Weighted Anderson clusters for a spin-½ Heisenberg strip with three sites, five squares and one pendant spin per cell

Each cell n ∈ ℤ has spins aₙ, bₙ and cₙ of length ½ (ħ = 1), and

H = Σₙ [aₙ·bₙ + aₙ·cₙ + cₙ·aₙ₊₂ + aₙ·aₙ₊₁ + cₙ·cₙ₊₁].

Bound the ground-state energy per cell, e, by sharing each coupling among its copies in a finite cluster, equally and then optimally.

Gaps and percentage ranges come from the printed, rounded bounds, and the ranges are rounded outwards (lower ends down, upper ends up).

If the translates of K add up to H, then e is at least K's lowest level. All bounds are verified and rounded outwards. On the consecutive sites c₁, a₂, b₂, c₂, a₃ (written c₁…a₃), equal shares give

K = a₂·b₂ + a₂·c₂ + c₁·a₃ + a₂·a₃ + c₁·c₂.

The sectors of K begin at −2.202 for total spin ½ (5 multiplets), −0.991 for 3/2 (4) and 1.25 for 5/2 (1). The lowest is a root of 64λ³ + 208λ² + 140λ − 17. So e ≥ −2.202.

On c₁…c₃, equal shares give

K = (1/2) (a₂·b₂ + a₃·b₃ + a₂·c₂ + a₃·c₃ + c₁·c₂ + c₂·c₃) + c₁·a₃ + a₂·a₃.

The sectors of K begin at −1.995 for total spin ½ (14 multiplets), −1.735 for 3/2 (14), −0.814 for 5/2 (6) and 1.25 for 7/2 (1). So e ≥ −1.995.

The lowest multiplet has ⟨a₂·b₂⟩ = −0.53 and ⟨a₃·b₃⟩ = −0.25; ⟨a₂·c₂⟩ = −0.300 and ⟨a₃·c₃⟩ = −0.308; ⟨c₁·c₂⟩ = −0.39 and ⟨c₂·c₃⟩ = −0.52. To first order, moving part of a positive coupling to a copy with a higher mean raises the level, though the joint optimum need not follow this for every copy. Optimizing and rounding gives

K = a₃·b₃ + 0.25 a₂·c₂ + 0.75 a₃·c₃ + c₁·a₃ + a₂·a₃ + 0.5 c₁·c₂ + 0.5 c₂·c₃.

The sectors of K begin at −1.9272 for total spin ½, −1.9272 for 3/2, −1.145 for 5/2 and 1.25 for 7/2. So e ≥ −1.928. These shares leave b₂ out altogether. This cluster's −1.927 in the table below uses the shares before rounding.

Matrix-product states of bond dimension χ give e ≤ −1.505 (χ = 2), −1.666 (χ = 4), −1.684 (χ = 8), −1.689 (χ = 16) and −1.691 (χ = 32 to 48). For 12 of the 25 clusters tried, picked by their results, the table has the lower bound with equal shares, that level's total spin, and the bound with optimized shares. A gap is the distance to −1.691 as a fraction of |e| ≈ 1.691.

cluster | spins | states | equal shares | total spin | gap | optimized | gap | time
c₁…a₃ | 5 | 32 | −2.202 | ½ | 30% | −2.202 | 30% | 0.01 s
c₁…b₃ | 6 | 64 | −2.176 | 0 | 29% | −2.176 | 29% | 0.01 s
c₁…c₃ | 7 | 128 | −1.995 | ½ | 18% | −1.927 | 14% | 0.04 s
c₁…a₄ | 8 | 256 | −1.868 | 1 | 10% | −1.814 | 7.3% | 0.1 s
c₁…b₄ | 9 | 512 | −1.873 | ½ | 11% | −1.811 | 7.1% | 0.1 s
c₁…c₄ | 10 | 1024 | −1.877 | 0 | 11% | −1.808 | 6.9% | 0.3 s
a₁…b₄ | 11 | 2048 | −1.859 | ½ | 9.9% | −1.806 | 6.8% | 0.3 s
b₁…c₄ | 11 | 2048 | −1.877 | ½ | 11% | −1.808 | 6.9% | 0.3 s
c₁…a₅ | 11 | 2048 | −1.840 | ½ | 8.8% | −1.786 | 5.6% | 0.4 s
c₁…b₅ | 12 | 4096 | −1.836 | 0 | 8.6% | −1.784 | 5.5% | 1 s
c₁…c₅ | 13 | 8192 | −1.813 | ½ | 7.2% | −1.762 | 4.2% | 2 s
c₁…a₆ | 14 | 16384 | −1.791 | 1 | 5.9% | −1.742 | 3.0% | 7 s

So −1.742 ≤ e ≤ −1.691. The lower bound comes from the row c₁…a₆, whose shares are listed below. Optimized, c₁…a₅ already beats the −1.791 of 14 spins with equal shares.

On c₁…a₆, the rounded shares below, listed from left to right, prove e ≥ −1.742. At the optimum, some state of the lowest level gives all copies of a term one mean. The means are uncertified.

term | copies' means at equal shares | new shares | common mean at the optimum | trial state
aₙ·bₙ | −0.60, −0.41, −0.48, −0.37 | 0.03, 0.32, 0.36, 0.29 | −0.448 | −0.451
aₙ·cₙ | −0.28, −0.32, −0.28, −0.37 | 0.13, 0.38, 0.31, 0.18 | −0.316 | −0.305
cₙ·aₙ₊₂ | −0.37, −0.29, −0.30, −0.41 | 0.19, 0.34, 0.36, 0.11 | −0.319 | −0.305
aₙ·aₙ₊₁ | −0.26, −0.27, −0.26, −0.37 | 0.17, 0.35, 0.34, 0.14 | −0.282 | −0.271
cₙ·cₙ₊₁ | −0.45, −0.35, −0.32, −0.41 | 0.16, 0.35, 0.34, 0.15 | −0.377 | −0.360

The classical energy is −1.25, so fluctuations deepen it by 35.2 to 39.4%. Linear spin-wave theory gives −1.6551, above [−1.742, −1.691].

With coupling J on cₙ·cₙ₊₁, the cluster c₁…c₃ has these rounded best shares. The upper bounds use χ ≤ 16.

J | equal-share bound | shares of aₙ·bₙ | aₙ·cₙ | cₙ·cₙ₊₁ | e ≥ | e ≤
0.25 | −1.676 | 0, 1 | 0.1, 0.9 | 0.1, 0.15 | −1.601 | −1.439
0.5 | −1.777 | 0, 1 | 0.25, 0.75 | 0.25, 0.25 | −1.710 | −1.517
1.5 | −2.225 | 0, 1 | 0.25, 0.75 | 0.75, 0.75 | −2.159 | −1.874
2 | −2.461 | 0, 1 | 0.5, 0.5 | 1, 1 | −2.391 | −2.067